A band-filling lower bound for the Kondo lattice model on the square lattice at n = 1/3

Spin-½ electrons move on an infinite two-dimensional lattice. Each site i also has a localized spin ½, labelled i′. The bond vectors, in the lattice basis, are (1,0), (0,1). Each site has four bonds.

  H = −Σ_bonds t T_ij + Σ_sites J_K S_i·S_i′,

with T_ij = Σ_σ (c†_iσ c_jσ + h.c.), n_i = n_i↑ + n_i↓ and S_i the spin at i. Here t = 1 and J_K = 1.5. There are n = 1/3 electrons per site, and e is the ground-state energy per site. How well does Pauli's principle for composite fermions bound e?

Bounds are rounded outwards (lower ones down, upper ones up). Gaps and percentages come from the printed numbers.

All sites are equivalent, so a ground state averaged over lattice symmetries and spin rotations has ⟨n_iσ⟩ = 1/6. Let F_i = (S_i′·σ)c_i, with σ the Pauli matrices, and y = S_i·S_i′. Summed over spin, c†F = 2y and F†F = (3/4)n_i − 2y. The mean anticommutators are 1 for c and 3/4 − 2⟨y⟩ for F, with no cross term, and ⟨y⟩ ≥ −1/4 makes the latter at most 5/4. For any μ and λ, H − (μ − 3λ/4)N is a quadratic form in (c, F), and each level ε of the hopping matrix gives it the block [[ε − μ, 0.375 + λ/2], [0.375 + λ/2, λ]]. Since 0 ≤ A†A ≤ {A, A†} for any sum A of these operators, the matching block of occupations lies between 0 and diag(1, 5/4). Its least energy f is the sum of the negative eigenvalues of that diagonal matrix times the form's block. They solve E² − τE + D = 0, with τ the product's trace and D its determinant. With both spins,
  e ≥ (1/3)μ − 0.25λ + 2 avg f(ε),
where avg is the mean over the levels.

The band is ε = −2 cos k₁ − 2 cos k₂. Let w sum the products of t over the walks of j steps from the origin to each site. By j:
    1: 1 on (−1,0), (0,−1), (0,1), (1,0). Σw² = 4.
    2: 4 on (0,0); 2 on (−1,−1), (−1,1), (1,−1), (1,1); 1 on (−2,0), (0,−2), (0,2), (2,0). Σw² = 36.
    3: 9 on (−1,0), (0,−1), (0,1), (1,0); 3 on (−2,−1), (−2,1), (−1,−2), (−1,2), (1,−2), (1,2), (2,−1), (2,1); 1 on (−3,0), (0,−3), (0,3), (3,0). Σw² = 400.
    4: 36 on (0,0); 24 on 4 sites; 16 on 4 sites; 6 on 4 sites; 4 on 8 sites; 1 on 4 sites. Σw² = 4900.
    5: 100 on 4 sites; 50 on 8 sites; 25 on 4 sites; 10 on 8 sites; 5 on 8 sites; 1 on 4 sites. Σw² = 63504.
    6: 400 on (0,0); 300 on 4 sites; 225 on 4 sites; 120 on 4 sites; 90 on 8 sites; 36 on 4 sites; 20 on 4 sites; 15 on 8 sites; 6 on 8 sites; 1 on 4 sites. Σw² = 853776.
The moment M_j = avg ε^j is (−1)^j w at the start, and M_2j = Σw². So M_2 = 4, M_4 = 36, M_6 = 400 and M_8 = 4900, and odd ones vanish.

A site's |t| add up to 4, so x = ε/4 lies in [−1, 1], and any polynomial p(x) ≤ f there gives a bound. It suffices that p ≤ 0, p ≤ τ and p² − τp + D ≥ 0, which exact root isolation confirms. The mean of x^j is M_j/4^j.
  μ = −3.3, λ = 0: τ = ε + 3.3, D = −45/256, p = −0.518x² + 0.296x − 0.083, and −1.1 + 2(−0.083 − 0.518 × 0.25) gives e ≥ −1.5250.
  μ = −2.5, λ = 0.1: τ = ε + 2.625, D = 0.125ε + 111/1280, p = −0.625x⁴ + 0.912x³ − 0.321x² − 0.009x − 0.001, and −103/120 + 2(−0.001 − 0.321 × 0.25 − 0.625 × 0.140625) gives e ≥ −1.1967.
  μ = −2.3, λ = 0.1: τ = ε + 2.425, D = 0.125ε + 79/1280, p = 0.709x⁶ − 0.4x⁵ − 1.301x⁴ + 1.315x³ − 0.316x² − 0.006x − 0.002, and −19/24 + 2(−0.002 − 0.316 × 0.25 − 1.301 × 0.140625 + 0.709 × 25/256) gives e ≥ −1.1811.
For the last, with each entry rounded from its exact value:
ε | τ | D | roots | f | p
−4 | −1.575 | −0.438 | −1.816, 0.241 | −1.816 | −1.819
−3 | −0.575 | −0.313 | −0.917, 0.342 | −0.917 | −0.921
−2 | 0.425 | −0.188 | −0.271, 0.696 | −0.271 | −0.300
−1 | 1.425 | −0.063 | −0.043, 1.468 | −0.043 | −0.045
0 | 2.425 | 0.062 | 0.026, 2.399 | 0 | −0.002
1 | 3.425 | 0.187 | 0.055, 3.370 | 0 | −0.008
2 | 4.425 | 0.312 | 0.072, 4.353 | 0 | −0.002
3 | 5.425 | 0.437 | 0.082, 5.343 | 0 | −0.010
4 | 6.425 | 0.562 | 0.089, 6.336 | 0 | −0.001

Upper bounds come from trial states. Uncorrelated sites, filled at random so as to minimize just the on-site terms, have energy −0.375. A Fermi sea among frozen local spins (hardly any net spin) gives e ≤ −1.0322. Separate strips holding 4/5 of the bonds, in matrix-product states of bond dimension 50, give e ≤ −0.9815. A gap is the distance from a lower bound to −1.0322, relative to the energy −0.375 + 1.0322 = 0.6572 gained over the uncorrelated sites.

Higher degrees use longer walks:
highest degree allowed | μ | λ | lower bound | gap | seconds
2 | −3.3 | 0 | −1.5250 | 75% | 0.2
4 | −2.5 | 0.1 | −1.1967 | 25% | 0.1
6 | −2.3 | 0.1 | −1.1811 | 23% | 0.1
8 | −2.41 | 0.1 | −1.1703 | 21% | 0.2
12 | −2.4 | 0.1 | −1.1679 | 21% | 0.2
16 | −2.38 | 0.09 | −1.1654 | 20% | 0.3
24 | −2.38 | 0.09 | −1.1649 | 20% | 0.6

Bounding the two parts of H separately gives −1.0193 for the free band (at degree 24) and −0.375 for the on-site term, or −1.3943 together, a gap of 55%. The table's last row closes 63% of that. With λ = 0, which leaves out the identity for F†F, degree 24 gives −1.2300 in place of −1.1649.

Anderson's bound instead spreads one cell of H − μN over equivalent terms of an operator h on the sites 00 01 10 11, numbered from 1, and takes its lowest level over all particle numbers. Sites are named by position, so 10 is the site at (1,0). The best weights, at μ = −3.62, round to
  h = −2(T_12 + T_13 + T_24 + T_34)/4 + 1.5(S_1·S_1′ + S_2·S_2′ + S_3·S_3′ + S_4·S_4′)/4 + 3.62(n_1 + n_2 + n_3 + n_4)/4.
With 0, 1, 2, … electrons the lowest levels are about 0.00, −0.260, −0.260, 0.43, 1.16, 2.24, 3.36, 5.17, 7.24. The proved minimum gives e ≥ −0.2603 − 3.62 × 1/3 ≥ −1.4670. A separate certificate, not shown, has less rounded coefficients, and its own minimum over all particle numbers gives −1.4668.
Below, J_K varies, and new upper bounds are from mean-field states or uncorrelated sites.
J_K | separate parts | degree 24 | cluster | upper bound
0.375 | −1.1130 | −1.0310 | −1.3591 | −1.0148
0.75 | −1.2068 | −1.0626 | −1.3897 | −1.0184
1.5 | −1.3943 | −1.1649 | −1.4668 | −1.0322
3 | −1.7693 | −1.4513 | −1.6885 | −1.0820
6 | −2.5193 | −2.1408 | −2.2992 | −1.5000
The cluster never beats the degree-24 bound here.

Result: −1.1649 ≤ e ≤ −1.0322, a gap of 20%. The lower bound comes from band filling at degree 24, by a separate certificate that is not shown.